The second gap of the optical superlattice 4 cos 4x − 5 cos 6x

An atom on the infinite line has H = −d²/dx² + V with V = 4 cos 4x − 5 cos 6x, of period π, in recoil units. Bound the gap between bands 2 and 3.

Bounds are rounded outwards (lower ones down, upper ones up). Percentages, and bounds on the gap for this V, come from the printed numbers.

V is even, so by Floquet theory gap n lies between the levels aₙ and bₙ that grow out of cos nx and sin nx. Here they are a₂ and b₂, of period π. Subdividing the period proves V ≥ v = −7.45, against −9 from the amplitudes alone.

a₂ is the second level among 1, cos 2x, cos 4x, …, where
V × 1 = 4 cos 4x − 5 cos 6x
V cos 2x = 2 cos 2x − 2.5 cos 4x + 2 cos 6x − 2.5 cos 8x
V cos 4x = 2 − 2.5 cos 2x + 2 cos 8x − 2.5 cos 10x
Twice the mean of f(H − E)g, for f and g up to cos 4x, is the matrix

  [−2E, 0, 4]
  [0, 6 − E, −2.5]
  [4, −2.5, 16 − E]

At E = 5.48 its pivots in Gaussian elimination (exact in sign) are −11.0, 0.520 and −0.0394. As two are negative, min–max gives a₂ < 5.48. On the omitted waves H − E ≥ q² + v − E, where q ≥ 6 is the wave number. So the Schur complement is at least the matrix minus Σ uuᵀ/(q² + v − E), with u each wave's column of couplings. For the lower bound take E = 5.29:

omitted | u | denominator
cos 6x | (−5, 2, 0) | 36 − 7.45 − 5.29 = 23.26
cos 8x | (0, −2.5, 2) | 64 − 7.45 − 5.29 = 51.26
cos 10x | (0, 0, −2.5) | 100 − 7.45 − 5.29 = 87.26

The entries that change are
(1, 1): −10.58 − 25/23.26 ≈ −11.6548
(1, 2): 0 + 10/23.26 ≈ 0.4299
(2, 2): 0.71 − 4/23.26 − 6.25/51.26 ≈ 0.4161
(2, 3): −2.5 + 5/51.26 ≈ −2.4025
(3, 3): 10.71 − 4/51.26 − 6.25/87.26 ≈ 10.5603

The pivots become −11.7, 0.432 and 0.162. As only one is negative, a₂ ≥ 5.29.

b₂ is the lowest level among sin 2x, sin 4x, sin 6x, …, where
V sin 2x = −2 sin 2x + 2.5 sin 4x + 2 sin 6x − 2.5 sin 8x
V sin 4x = 2.5 sin 2x + 2 sin 8x − 2.5 sin 10x
V sin 6x = 2 sin 2x + 2 sin 10x − 2.5 sin 12x
Up to sin 6x the matrix is

  [2 − E, 2.5, 2]
  [2.5, 16 − E, 0]
  [2, 0, 36 − E]

At E = 1.46 its pivots are 0.540, 2.97 and −1.77. As one is negative, b₂ < 1.46. For the lower bound take E = 1.31:

omitted | u | denominator
sin 8x | (−2.5, 2, 0) | 64 − 7.45 − 1.31 = 55.24
sin 10x | (0, −2.5, 2) | 100 − 7.45 − 1.31 = 91.24
sin 12x | (0, 0, −2.5) | 144 − 7.45 − 1.31 = 135.24

The entries that change are
(1, 1): 0.69 − 6.25/55.24 ≈ 0.576857
(1, 2): 2.5 + 5/55.24 ≈ 2.590514
(2, 2): 14.69 − 4/55.24 − 6.25/91.24 ≈ 14.549088
(2, 3): 0 + 5/91.24 ≈ 0.054801
(3, 3): 34.69 − 4/91.24 − 6.25/135.24 ≈ 34.599945

The pivots become 0.577, 2.92 and 0.337. As none is negative, b₂ ≥ 1.31.

So 3.83 ≤ a₂ − b₂ ≤ 4.17. With other numbers of waves in each sector:

waves | b₂ | a₂ | uncertainty/gap | time
2 | [1.27, 1.57] | [4.7, 6.1] | 43% | 3 ms
3 | [1.31, 1.46] | [5.29, 5.48] | 8.5% | 2 ms
4 | [1.3276, 1.3293] | [5.316, 5.403] | 2.2% | 3 ms
5 | [1.32776, 1.32824] | [5.3268, 5.3309] | 0.11% | 2 ms
6 | [1.327781, 1.327857] | [5.32718, 5.32750] | 0.0099% | 2 ms
7 | [1.32778438, 1.32778458] | [5.327199, 5.327232] | 0.00083% | 2 ms

The gap therefore lies in [3.99941442, 3.99944762].

Perturbatively, a₂ − b₂ is about twice the amplitude for scattering from wave number −2 to 2. Keeping only forward steps:
−2 → 2: 2
Twice that is about 4.00, which is 1.00 times the true value.

Changing one amplitude:

amplitude of cos 6x | a₂ − b₂
5 | [3.99, 4.00]
0 | [3.98, 3.99]
−2.5 | [3.98, 3.99]
−5 | [3.99, 4.00]
−10 | [4.06, 4.07]
−15 | [4.19, 4.20]